Partition function of an Ising antiferromagnet on a 2×4 square grid

Spins σ = ±1 on sites a to h have H = −ΣJσσ′ over 10 bonds.
J = −1: ab, ae, bc, bf, cd, cg, dh, ef, fg, gh
Bound ln Z at kT = 1.

Bounds are rounded outwards (lower ones down, upper ones up), and the gaps between them come from the printed numbers.

As a trial state, keep only the tree ab, bf, cd, cg, dh, ef, fg. Correlations multiply along it, with t = tanh(1) = 0.7616, so the other bonds' J⟨σσ⟩ are: ae via bf, t³; bc via fg, t³; gh via cd, t³. Gibbs–Bogoliubov adds (3t³)/T to 8 ln 2 + 7 ln cosh(1), so ln Z ≥ 9.906. Retuning the tree's correlations gives 10.792, with bf moving most, to −0.99.

If a random tree contains each bond with probability ρ, then H is the mean of tree models with couplings J/ρ, and convexity bounds ln Z from above. With the two trees
ab, ae, cd, dh, ef, fg, gh
ae, bc, bf, cd, cg, ef, gh
equally likely, ln Z ≤ 8 ln 2 + 3 ln cosh(2) + 4 ln cosh(1) ≤ 11.256. Over all 56 spanning trees, ρ is the effective resistance: 33/56 on bf, cg; 5/7 on bc, fg; 41/56 on ab, ae, cd, dh, ef, gh. That gives 11.094.

Any n sites can hold Σρ ≤ n − 1, and within that limit the best ρ evens out |J|/ρ. The densest part is the whole graph, with Σ|J| = 10 for seven tree bonds. So ln Z ≤ 8 ln 2 + 7 ln cosh(10/7) ≤ 11.085, whatever the signs.

Splitting Z by the relative signs of some spins merges them into one, which feels the sum of their fields. Each line bounds one branch's ln Z with its own best ρ, after any constant ΣJσσ′/T among the merged spins.
b = g: field −a − 2c − 2f − h; 7 ln 2 + 2 ln cosh(2) + 4 ln cosh(3/2) ≤ 10.924
b = −g: field −a + h; 7 ln 2 + 6 ln cosh(1) ≤ 7.455
b = g = d: field −a − 3c − 2f − 2h; 6 ln 2 + ln cosh(3) + 2 ln cosh(2) + 2 ln cosh(3/2) ≤ 10.8291
b = g = −d: field −a − c − 2f; 6 ln 2 + ln cosh(2) + 2 ln cosh(3/2) + ln cosh(1) ≤ 7.6286
b = −g = d: field −a − c; 6 ln 2 + 4 ln cosh(1) ≤ 5.8941
b = −g = −d: field −a + c + 2h; 6 ln 2 + ln cosh(2) + 4 ln cosh(1) ≤ 7.2191
b = g = d = e: field −2a − 3c − 3f − 2h; 5 ln 2 + 2 ln cosh(3) + 2 ln cosh(2) ≤ 10.735
b = g = d = −e: field −3c − f − 2h; 5 ln 2 + ln cosh(3) + ln cosh(2) + ln cosh(1) ≤ 7.534
b = g = −d = e: field −2a − c − 3f; 5 ln 2 + ln cosh(3) + ln cosh(2) + ln cosh(1) ≤ 7.534
b = g = −d = −e: field −c − f; 5 ln 2 + 2 ln cosh(1) ≤ 4.334
b = −g = d = e: field −2a − c − f; 5 ln 2 + ln cosh(2) + 2 ln cosh(1) ≤ 5.659
b = −g = d = −e: field −c + f; 5 ln 2 + 2 ln cosh(1) ≤ 4.334
b = −g = −d = e: field −2a + c − f + 2h; 5 ln 2 + 2 ln cosh(2) + 2 ln cosh(1) ≤ 6.984
b = −g = −d = −e: field c + f + 2h; 5 ln 2 + ln cosh(2) + 2 ln cosh(1) ≤ 5.659
The table sums Z over the branches, giving each its own retuned tree for the lower bound. The spins are picked greedily for the upper bound, in an untimed search. Gaps are relative to ln Z − 8 ln 2, which by enumeration is 5.303.
spins merged | ln Z ≥ | ln Z ≤ | gap | time
bg | 10.809 | 10.955 | 2.8% | 0.03 s
bgd | 10.829 | 10.902 | 1.4% | 0.05 s
bgde | 10.848 | 10.849 | 0.019% | 0.02 s

Of three rings of 4 bonds, none is frustrated. Enumeration gives the levels −10 (×2), −6 (×14), −4 (×24), −2 (×48), … and ln Z = 10.848. Bethe's choice ρ = 1 gives 9.883, which the bounds already show to be too low. At other temperatures, without branching, ln Z is bounded as follows.
T | tree ≥ | exact | reweighted ≤
4 | 5.77 | 5.87 | 5.99
2 | 6.64 | 6.90 | 7.20
1/2 | 20.69 | 20.70 | 20.72
1/4 | 40.69 | 40.69 | 40.70